The Hartree–Fock weight in triplet VN, from energy moments

VN has a bond of 1.54 Å, with z pointing from V to N. Ĥ is the Coulomb Hamiltonian of 8 electrons (22 more are frozen) in 9 orbitals: 8σ² 3π⁴ 1δ¹ 9σ¹ of Hartree–Fock (ROHF) in def2-TZVP, and the 4 virtual combinations closest to the MINAO space. Its rounded integrals define a finite-basis problem, not the continuum one. Energies are in mEh, with totals counted from E(ROHF) = −997.193 Eh. The spin-averaged Fock levels are 8σ −419 (55% on N), 3π −403 (70% on N), 1δ −151/165, 9σ −119 (94% on V), 4π 215 (70% on V) and 10σ 270 (52% on N). Percentages are uncertified weights of orbitals on atoms and, below, of vectors in excitations i → a of the ROHF determinant (only the largest are listed).

ψ is the lowest of 1856 ³A₁ states (in C₂v), with energy E₀. Bound w = |⟨Φ|ψ⟩|², for the ROHF determinant Φ, from its Lanczos coefficients a_k (diagonal) and b_k, which encode its energy moments, and a sharp floor under the second level. Bounds are rounded outwards. Widths are taken from the printed bounds; other table entries, intermediate steps and diagnostics use unrounded values.

As exceptions, (V/D)², the share of the variance and the share of the slack come from the printed numbers.

The second ³A₁ level (85% 8σ → 1δ), rounded down, is β = −6. A verified Cholesky factorization of Ĥ − β plus a rank-one term proves that only ψ lies below it (this step needs the whole matrix, and is not timed below). So w is Φ's whole weight below −6. These are the heaviest excitations in ψ, each with the norm V and mean energy D of its part of ĤΦ, and the first-order weight (V/D)² (all uncertified):
excitation | coupling V | energy D | (V/D)² | weight in ψ
3π² → 4π² | 289 | 1172 | 0.061 | 0.047
8σ 3π → 4π 10σ | 343 | 1159 | 0.088 | 0.046
3π → 4π | 23 | 181 | 0.016 | 0.032
8σ² → 10σ² | 159 | 725 | 0.048 | 0.011
8σ → 10σ | 21 | 212 | 0.0098 | 0.011

Their V² make up 97% of the variance, b₁² = 484.10². As the mean a₁ = 0 lies above β = −6, two moments allow w = 0. Next, a₂ = 1622.41, so the Ritz values are 811.205 ∓ √(811.205² + 484.10²) = −133.47 and 1755.88. As E₀ is below the first, averaging (Ĥ − 1755.88)² in Φ gives w ≤ (484.10² + 1755.88²)/1889.35² ≈ 0.930 (Gauss). For the other side, the pivots of the Lanczos matrix minus β start from d₁ = 6, with d₂ = 1622.41 + 6 − 484.10²/6 = −37430.4. Closing the chain with a* = β + b₂²/d₂ = −6 + 1026.61²/(−37430.4) = −34.2 makes β an eigenvalue, with the levels −606.3, −6 and 2200.5 (Gauss–Radau) and the lowest eigenvector (1, −1.2524, 2.2473). No spectrum with these moments has less weight below β (Chebyshev–Markov–Stieltjes), so w ≥ 1/(1 + 1.2524² + 2.2473²) ≈ 0.131.

Repeating this for 10 steps (14 ms to find a_k and b_k), the lowest levels also enclose E₀ (Lehmann, Ritz). The last column uses the uncertified w = 0.8295:
k | a_k | b_k | d_k | a* | E₀ ≥ | E₀ ≤ | w ≥ | w ≤ | width/(1 − w)
1 | 0 | 484 | 6 | 39053 | none | 0 | 0 | 1 | 5.9
2 | 1622 | 1027 | −37431 | −34 | −606.3 | −133.4 | 0.131 | 0.930 | 4.7
3 | 3303 | 1500 | 3338 | 668 | −252.7 | −158.7 | 0.471 | 0.896 | 2.5
4 | 3128 | 1463 | 2459 | 865 | −192.8 | −166.1 | 0.702 | 0.880 | 1.0
5 | 2056 | 1007 | 1191 | 846 | −181.0 | −170.6 | 0.777 | 0.865 | 0.52
6 | 1538 | 953 | 692 | 1307 | −179.0 | −173.9 | 0.793 | 0.846 | 0.31
7 | 4077 | 1498 | 2770 | 805 | −176.7 | −174.7 | 0.815 | 0.839 | 0.14
8 | 2096 | 1545 | 1292 | 1841 | −176.3 | −175.1 | 0.821 | 0.836 | 0.088
9 | 3252 | 1238 | 1411 | 1080 | −175.94 | −175.45 | 0.8249 | 0.8323 | 0.043
10 | 3333 | 1976 | 2253 | 1727 | −175.80 | −175.53 | 0.8270 | 0.8313 | 0.025

At k = 3, 84% of the slack is in the lower bound, whose spectrum puts 0.45 at −6. The true second level has no weight, and the heaviest excited levels have 0.017 at 38 (82% 3π → 4π), 0.012 at 1099 (50% 8σ 3π² 1δ → 4π² 10σ²) and 0.014 at 1121 (8.7% 8σ 3π² 9σ → 1δ 4π² 10σ), uncertified. Lowering β to −91 or −142 would leave w ≥ 0.147 or 0.003. Knowing E₀ = −175.65 would give Gordon's w ≤ 1/(1 + (175.65/484.10)²) ≈ 0.884, and then [0.668, 0.864] at k = 2, [0.780, 0.851] at k = 3 and [0.808, 0.839] at k = 4.

Varying V–N, with new orbitals each time:
V–N | b₁ | a₂ | b₂ | β | w ≥ (Cantelli) | w at k = 2 | w later | heaviest excitation
1.40 Å | 466 | 1736 | 972 | 53 | 0.012 | [0.287, 0.941] | [0.8798, 0.8822] at k = 9 | 3.7% 3π² → 4π²
1.54 Å | 484 | 1622 | 1027 | −6 | none | [0.131, 0.930] | [0.8270, 0.8313] at k = 10 | 4.7% 3π² → 4π²
1.70 Å | 436 | 1391 | 992 | −81 | none | [0.008, 0.924] | [0.6313, 0.6363] at k = 13 | 11% 3π → 4π
1.80 Å | 320 | 1125 | 917 | −118 | none | [0, 0.935] | [0.3647, 0.3682] at k = 16 | 21% 8σ 3π → 10σ 4π

So w falls at each step from 1.40 Å to 1.80 Å.